Gap of a frustration-free condensate with 3 modes

N bosons with annihilators a, b, c have the Hamiltonian H/N, where H = 2B₁†B₁ + 2B₂†B₂ + B₃†B₃ and
B₁ = ab − 2ac
B₂ = b² − 2bc
B₃ = bc − 2c²
Bound the least nonzero level Δ as N → ∞.

All bounds are rounded outwards (lower ones down, upper ones up). The percentage width comes from the printed bounds.

H is a sum of positive terms hᵢⱼ, one for each pair of particles. On monomials in the creation operators it acts by differentiation, and is an integer matrix. It conserves n(b) + n(c). Two particles: H = [[2,−4], [−4,8]] on ab,ac; H = [[4,−4,0], [−8,9,−4], [0,−2,8]] on b²,bc,c²; and H = 0 on any other pair. So a pair term has norm at most 13.702.

Upper bounds. A condensate φ on which every B vanishes has zero energy. Move one boson to an eigenvector of the weighted sum of ∇B∇Bᵀ/|φ|². That state is an eigenstate of H/N up to an error of order 1/√N, so each nonzero eigenvalue x is at least Δ. A search for condensates with low x gave these examples. By amplitudes a:b:c,
1:0:0 has [[0,0,0], [0,2,−4], [0,−4,8]], x²(x − 10) = 0, so Δ ≤ 10.
0:2:1 has [[0,0,0], [0,9,−18], [0,−18,36]]/5, x²(x − 9) = 0, so Δ ≤ 9.
1:6:3 has [[0,0,0], [0,83,−166], [0,−166,332]]/46, x²(46x − 415) = 0, so Δ ≤ 415/46.
2:2:1 has [[0,0,0], [0,17,−34], [0,−34,68]]/9, x²(9x − 85) = 0, so Δ ≤ 85/9.
1:2:1 has [[0,0,0], [0,11,−22], [0,−22,44]]/6, x²(6x − 55) = 0, so Δ ≤ 55/6.

Lower bounds. H² sums products of pair terms that coincide (≥ 0), share one particle (T) or are disjoint (R ≥ 0). If T + tR ≥ κH for n particles and some fixed t, averaging over the n-subsets of N particles gives T + tR(n − 3)/(N − 3) ≥ κH(N − 2)/(n − 2). For large N the left side is at most H², so Δ ≥ κ/(n − 2). For n = 3, κ is the least generalized eigenvalue away from the zero mode. On the classes of connected states on which H acts:
a²b,a²c: H = [[4,−8], [−8,16]], T = [[40,−80], [−80,160]], κ = 10
ab²,abc,ac²: H = [[8,−8,0], [−16,19,−12], [0,−6,24]], T = [[104,−124,80], [−248,340,−368], [80,−184,416]], (κ − 9)(3κ − 64) = 0, κ = 9
b³,b²c,bc²,c³: H = [[12,−8,0,0], [−24,22,−12,0], [0,−12,26,−12], [0,0,−4,24]], T = [[192,−168,80,0], [−504,530,−404,96], [240,−404,554,−396], [0,32,−132,408]], 3κ³ − 156κ² + 2433κ − 11080 = 0, κ = 8.127
So Δ ≥ 8.12.
For n = 4, t = 1, κ is the least generalized eigenvalue away from the zero mode. On the classes of connected states on which H acts:
a³b,a³c: H = [[6,−12], [−12,24]], T + R = [[120,−240], [−240,480]], κ = 20
a²b²,a²bc,a²c²: H = [[12,−12,0], [−24,29,−20], [0,−10,40]], T + R = [[304,−360,224], [−720,1008,−1152], [224,−576,1408]], 15κ² − 908κ + 11808 = 0, κ = 18.91
ab³,ab²c,abc²,ac³: H = [[18,−12,0,0], [−36,34,−20,0], [0,−20,44,−24], [0,0,−8,48]], T + R = [[552,−480,224,0], [−1440,1578,−1308,432], [672,−1308,2034,−1884], [0,144,−628,2040]], 30κ³ − 3377κ² + 115423κ − 1154748 = 0, κ = 17.84
b⁴,b³c,b²c²,bc³,c⁴: H = [[24,−12,0,0,0], [−48,39,−20,0,0], [0,−30,48,−24,0], [0,0,−16,51,−24], [0,0,0,−6,48]], T + R = [[864,−600,224,0,0], [−2400,2190,−1464,432,0], [1344,−2196,2684,−2016,480], [0,432,−1344,2550,−1968], [0,0,80,−492,2016]], κ = 16.79
So Δ ≥ 8.39.

Lower bounds on Δ as n grows. Knabe's version uses only the n-particle gap ε and the pair term's norm, and the other columns are κ/(n − 2):
n | largest matrix | gap ε of H ≥ | Knabe (ε − 13.702)/(n − 2) | t = 0 | t = 1 | t = 100 | seconds
3 | 4 | 16.54 | 2.838 | 8.12 | 8.12 | 8.12 | 0.03
4 | 5 | 25.76 | 6.029 | 8.13 | 8.39 | 8.981 | 0.04
5 | 6 | 34.86 | 7.05 | 8.13 | 8.54 | 8.9909 | 0.04
7 | 8 | 52.96 | 7.8516 | 8.13 | 8.69 | 8.9955 | 0.06
10 | 11 | 80.01 | 8.2885 | 8.14 | 8.79 | 8.9974 | 0.09
15 | 16 | 125 | 8.56 | 8.14 | 8.87 | 8.9985 | 0.1
25 | 26 | 215 | 8.75 | 8.14 | 8.925 | 8.99918 | 0.2

So 8.99918 ≤ Δ ≤ 9, a width of 0.0091% of the upper bound. A worst state (uncertified) at n = 25, t = 100 has mean composition ≈0:78:22%, against 0:80:20% for the best condensate above.